Moment hierarchy for the spin-1 Heisenberg model on the maple-leaf lattice, J = (1, 0.3, 0.2)

Spins 1 sit on the infinite maple-leaf lattice (3⁴.6). Its 2D cell has six sites (A1 to A6), and A4(0,−1) is A4 shifted by (0,−1) cells. Each cell's 15 bonds form three symmetry classes:
class 1, J₁ = 1: A1–A2, A1–A5, A2–A5, A3–A4, A3–A6, A4–A6 (making triangles)
class 2, J₂ = 0.3: A1–A4(0,−1), A2–A6, A3–A5(−1,0) (making dimers)
class 3, J₃ = 0.2: A1–A3(1,0), A1–A6(0,−1), A2–A3, A2–A4(0,−1), A4–A5(−1,0), A5–A6 (making hexagons)
H = Σ J Sᵢ·Sⱼ counts each bond once, with ħ = 1. Bound the ground-state energy per site, e.

Bounds and proved ranges are rounded outwards (lower ends down, upper ends up). Gaps and percentages come from the printed numbers.

Let c₁, c₂, c₃ be the means of ⟨S·S⟩ over each class. Then e = c₁ + 0.15 c₂ + 0.2 c₃. Adding angular momenta shows 2c₃ ≥ −3 on a two-arm star (A1, A3(1,0), A6(0,−1)), c₁ + c₂ + c₃ ≥ −3 on a triangle (A1, A5, A3(1,0)) and 3c₁ ≥ −3 on a triangle (A1, A2, A5). Multiplying by 0.025, 0.15 and 17/60 and summing gives e ≥ −1.3750.

Any state bounds e from above. These repeat a unit along the given cell vectors, perhaps with commuting or disjoint gates on top, so that interval arithmetic can evaluate them on the infinite lattice.
optimized unit | repeated by | e ≤
18 unentangled spins | (1,2) (1,−1) | −0.6802
18 spins with 45 commuting gates exp(−iθSᶻSᶻ), one a bond, in local axes | (1,2) (1,−1) | −0.8876
two 9-site clusters | (1,2) (1,−1) | −1.0113
two 9-site clusters joined by four 3-site and one 2-site gate | (1,2) (1,−1) | −1.0113

The matrix ⟨P†Q⟩ over any list of operators is positive semidefinite in every state. A ground state averaged over symmetries keeps its energy, so entries can be equated under translations and 6 point operations, and many vanish or coincide by spin symmetries and time reversal. Optimizing over the remaining entries, or moments, is a semidefinite program, whose dual certificate is verified in interval arithmetic. The list is centred on A1, with 1 included, and reach is the sum of an operator's sites' distances from the centre, in bonds. For example, with A1, A2, A4(0,−1) as sites 0 to 2, the matrix's real part, summed over components, includes
P \ Q | S₀ | S₁ | S₂ | iS₀×S₁ | iS₀×S₂
S₀ | 2 | c₁ | c₂ | −c₁ | −c₂
S₁ | c₁ | 2 | c₃ | c₁ | 0
S₂ | c₂ | c₃ | 2 | 0 | c₂
iS₀×S₁ | −c₁ | c₁ | 0 | 4 − c₁ − ⟨(S₀·S₁)²⟩ | 2c₃ − Re⟨(S₀·S₁)(S₀·S₂)⟩
iS₀×S₂ | −c₂ | 0 | c₂ | 2c₃ − Re⟨(S₀·S₁)(S₀·S₂)⟩ | 4 − c₂ − ⟨(S₀·S₂)²⟩

rung | operators added (how many) | moments | e ≥ | relative gap to −1.0113 | uncertified c₁, c₂, c₃ | seconds
1 | Sᵢ to reach 1 (6) | 8 | −1.3606 | 35% | −1.00, −0.55, −1.39 | <0.1
2 | Sᵢ to reach 3 (30) | 59 | −1.3606 | 35% | −1.00, −0.55, −1.39 | <0.1
3 | Sᵢ·Sⱼ on bonds to reach 4 (27) | 174 | −1.3606 | 35% | −1.00, −0.55, −1.39 | <0.1
4 | Sᵢ×Sⱼ on bonds to reach 4 (27) | 372 | −1.0697 | 5.8% | −0.93, −0.35, −0.42 | 0.1
5 | rank-2 SᵢSⱼ on bonds to reach 4 (27) | 372 | −1.0697 | 5.8% | −0.93, −0.35, −0.42 | 0.1
6 | products of spins two steps apart to reach 2 (45) | 872 | −1.0565 | 4.5% | −0.94, −0.30, −0.37 | 0.3
7 | three-spin products to reach 2 (40) | 1183 | −1.0437 | 3.2% | −0.94, −0.28, −0.33 | 0.7
8 | Sᵢ to reach 4 (49); Sᵢ·Sⱼ on bonds to reach 5 (48); Sᵢ×Sⱼ on bonds to reach 7 (90); rank-2 SᵢSⱼ on bonds to reach 5 (48); products of spins two steps apart to reach 3 (81); three-spin products to reach 4 (160) | 6979 | −1.0360 | 2.4% | −0.94, −0.24, −0.29 | 68
Rank 2 is the symmetric traceless part of the tensor product, and pairs two steps apart get all three products. Three-spin products live on connected triples, as Sᵢ(Sⱼ·Sₖ) and Sᵢ·(Sⱼ×Sₖ).

Starting from rung 7's −1.0437, each group of operators is either dropped or extended by one shell, and the extensions' gains were used to choose rung 8:
operators | e ≥ if dropped | next reach (how many) | moments | e ≥ if extended
Sᵢ | −1.0704 | 4 (49) | 1651 | −1.0430
Sᵢ·Sⱼ on bonds | −1.0491 | 5 (48) | 1411 | −1.0435
Sᵢ×Sⱼ on bonds | −1.0611 | 5 (48) | 1639 | −1.0422
rank-2 SᵢSⱼ on bonds | −1.0437 | 5 (48) | 1867 | −1.0437
products of spins two steps apart | −1.0530 | 3 (81) | 1561 | −1.0426
three-spin products | −1.0565 | 3 (100) | 2400 | −1.0402
Dropping Sᵢ costs most, 0.0267 or 82% of that rung's gap. Of the extensions that were run, that of three-spin products gains most, 0.0035 or 11% of that rung's gap.

Rung 8 raises the −1.3750 worked out above to −1.0360, with a separate certificate that isn't printed. So −1.0360 ≤ e ≤ −1.0113, which is 0.3311 to 0.3558 below the unentangled state's −0.6802. Diagonalizing 12 sites with periods (1,2) (1,0) gives an uncertified −1.0201. Minimizing and maximizing a mean under rung 7 and e ≤ −1.0113 bounds it too.
symmetry-averaged mean | rung 8, uncertified | best trial state | proved range
c₁ | −0.942 | −0.987 | −0.999 to −0.819
c₂ | −0.244 | −0.065 | −0.869 to 0.270
c₃ | −0.285 | −0.071 | −0.818 to 0.143
S·S on A1–A6 (2 steps) | 0.413 | not run | 0.044 to 0.805
S·S on A1–A2(1,0) (2 steps) | 0.224 | not run | −0.472 to 0.781
S·S on A1–A4(1,−1) (3 steps) | −0.159 | not run | ≥ −1.069
S·S on A1–A4 (3 steps) | −0.312 | not run | not run
S·S on A1–A3(1,1) (4 steps) | 0.232 | not run | not run

At other values of J₃, rung 7 and a state with commuting gates, its repeating unit and angles chosen afresh for each row, give these bounds, beside the rung's uncertified means:
J₃ | e ≥ | e ≤ | relative gap | c₁ | c₂ | c₃ | S·S on A1–A6
−0.4 | −1.2675 | −1.1430 | 11% | −0.83 | −0.88 | 0.77 | −0.09
−0.2 | −1.1300 | −0.9809 | 15% | −0.88 | −0.88 | 0.59 | 0.09
0 | −1.0426 | −0.8664 | 20% | −0.94 | −0.66 | 0.26 | 0.28
0.4 | −1.1782 | −1.0443 | 13% | −0.82 | 0.12 | −0.93 | 0.58
0.6 | −1.3894 | −1.2464 | 11% | −0.74 | 0.29 | −1.15 | 0.56
1 | −1.8815 | −1.7031 | 10% | −0.65 | 0.38 | −1.29 | 0.51